The order of the levels of a sum of two powers

In the continuum in three dimensions, H = −∇² + V(r) (ħ = 1, mass ½), with V(r) = r² − 1/√r. A level's label starts with its number of radial nodes plus one. In what order do the lowest levels come, and how short a proof does each step have?

Bounds are rounded outwards (lower ones down, upper ones up), and each staircase's heights away from the curve that it bounds, sometimes with an extra margin. Gaps between levels come from the printed numbers.

At a fixed energy ε, w = √r times the radial function obeys w″ = Qw in the variable ln r, with Q = (ℓ + ½)² + r²(V − ε). By Sturm's theorem its zeros count the sector's levels below ε, and raising Q can only remove zeros. So a staircase above Q can prove that one level is below ε, and a staircase below Q that the next is above. The table lists consecutive levels from a validated integration, with the running number of states, not counting spin. It then gives the uncertified kinetic energy, the gap to the next level, between the middles of their intervals and relative to the lower one's kinetic energy, a separating ε, and the fewest steps found for the two staircases, with at most 60 each and round radii.

level | E between | states | ⟨T⟩ | gap | ε | steps
1s | 1.963 and 1.964 | 1 | 1.64 | 133% | 3.1 | 7 + 3
1p | 4.142 and 4.143 | 4 | 2.61 | 75% | 5.1 | 8 + 10
2s | 6.101 and 6.102 | 5 | 3.61 | 3.5% | – | none found
1d | 6.229 and 6.230 | 10 | 3.60 | 55% | 7.2 | 8 + 10
2p | 8.2089 and 8.2090 | 13 | 4.60 | 1.7% | – | none found
1f | 8.2857 and 8.2858 | 20 | 4.59 | 41% | 8.9 | 11 + 15
3s | 10.1752 and 10.1753 | 21 | 5.60 | 1.7% | – | none found
2d | 10.2721 and 10.2722 | 26 | 5.59 | 0.96% | – | none found
1g | 10.3259 and 10.3260 | 35 | 5.59 | – | – | –

Three of these pairs of staircases are written out below. On a step of height ±k², let a be k times its length in ln r. Then y = w′/w becomes k(y + k tanh a)/(k + y tanh a) for +k², and k(y − k tan a)/(k + y tan a) for −k². A finite first step starts w at y = k, and the last step adds a zero if it's entered with y < −k. A wall is an infinitely high step, which starts w at zero or ends the count. Each row gives the radius where a step ends, its height (proved in interval arithmetic), a, the new y and the zeros so far. The proof itself uses unrounded a and y.

For 1p < 5.1, Q = 2.25 − r^(3/2) − 5.1r² + r⁴, and a staircase above Q must give at least one zero:
r | height | a | y | zeros
0.6 | 2.26 | – | 1.503 | 0
0.84 | 0.08 | 0.09517 | 1.017 | 0
1.05 | −1.62 | 0.2840 | 0.5235 | 0
1.3 | −3.23 | 0.3838 | −0.1810 | 0
2 | −4.97 | 0.9604 | −3.810 | 0
2.4 | 2.34 | 0.2789 | −10.51 | 0
3.2 | 49.16 | 2.017 | 8.374 | 1
∞ | wall | – | – | 1

For 2s > 5.1, Q = 0.25 − r^(3/2) − 5.1r² + r⁴, and a staircase below Q must give at most one zero:
r | height | a | y | zeros
0.115 | 0.14 | – | 0.3742 | 0
0.24 | −0.16 | 0.2943 | 0.1971 | 0
0.37 | −0.66 | 0.3517 | −0.09276 | 0
0.51 | −1.38 | 0.3770 | −0.5759 | 0
0.66 | −2.32 | 0.3927 | −1.431 | 0
0.87 | −3.85 | 0.5420 | −4.658 | 0
2.2 | −8.36 | 2.682 | −1.797 | 1
2.5 | −4.28 | 0.2645 | −3.082 | 1
2.95 | 3.48 | 0.3088 | −4.993 | 1
∞ | 26.53 | – | k ≈ 5.151 | 1

For 1d < 7.2, Q = 6.25 − r^(3/2) − 7.2r² + r⁴, and a staircase above Q must give at least one zero:
r | height | a | y | zeros
0.82 | 6.26 | – | 2.502 | 0
1.1 | 1.12 | 0.3109 | 1.647 | 0
1.3 | −2.15 | 0.2449 | 1.000 | 0
1.55 | −4.54 | 0.3748 | 0.1367 | 0
2.3 | −7.2 | 1.059 | −4.254 | 0
2.7 | 2.47 | 0.2520 | −11.65 | 0
3.5 | 61.57 | 2.036 | 9.349 | 1
∞ | wall | – | – | 1

For 2p > 7.2, Q = 2.25 − r^(3/2) − 7.2r² + r⁴, and a staircase below Q must give at most one zero:
r | height | a | y | zeros
0.41 | 0.8 | – | 0.8944 | 0
0.59 | −0.6 | 0.2819 | 0.5021 | 0
0.74 | −2.1 | 0.3283 | 0.007664 | 0
0.89 | −3.7 | 0.3550 | −0.7044 | 0
1.05 | −5.6 | 0.3912 | −1.916 | 0
1.25 | −8 | 0.4931 | −5.403 | 0
2.55 | −13.4 | 2.610 | −1.739 | 1
2.9 | −6.4 | 0.3254 | −3.375 | 1
3.4 | 7.4 | 0.4327 | −4.586 | 1
∞ | 46.3 | – | k ≈ 6.804 | 1

For 1f < 8.9, Q = 12.25 − r^(3/2) − 8.9r² + r⁴, and a staircase above Q must give at least one zero:
r | height | a | y | zeros
0.91 | 12.3 | – | 3.507 | 0
1.2 | 4.7 | 0.5997 | 2.500 | 0
1.4 | 0.2 | 0.06894 | 1.828 | 0
1.6 | −3 | 0.2313 | 1.137 | 0
1.85 | −6 | 0.3556 | 0.1939 | 0
2.45 | −8.9 | 0.8380 | −2.911 | 0
2.7 | −3.9 | 0.1919 | −4.616 | 0
2.95 | 5.5 | 0.2077 | −6.929 | 0
3.3 | 28 | 0.5933 | −13.57 | 0
4.1 | 137 | 2.541 | 13.86 | 1
∞ | wall | – | – | 1

For 3s > 8.9, Q = 0.25 − r^(3/2) − 8.9r² + r⁴, and a staircase below Q must give at most two zeros:
r | height | a | y | zeros
0.11 | 0.1 | – | 0.3162 | 0
0.175 | −0.1 | 0.1468 | 0.2347 | 0
0.26 | −0.5 | 0.2799 | 0.02872 | 0
0.33 | −0.9 | 0.2262 | −0.1883 | 0
0.41 | −1.5 | 0.2658 | −0.5446 | 0
0.49 | −2.2 | 0.2644 | −1.051 | 0
0.59 | −3.2 | 0.3322 | −2.091 | 0
0.75 | −5.1 | 0.5419 | −7.799 | 0
1.25 | −12.7 | 1.820 | 0.6447 | 1
1.5 | −16.6 | 0.7428 | −2.704 | 1
2.7 | −22.7 | 2.800 | −0.8427 | 2
3 | −16 | 0.4214 | −2.911 | 2
3.3 | −4.1 | 0.1930 | −4.598 | 2
3.8 | 15.9 | 0.5625 | −6.226 | 2
∞ | 72.8 | – | k ≈ 8.532 | 2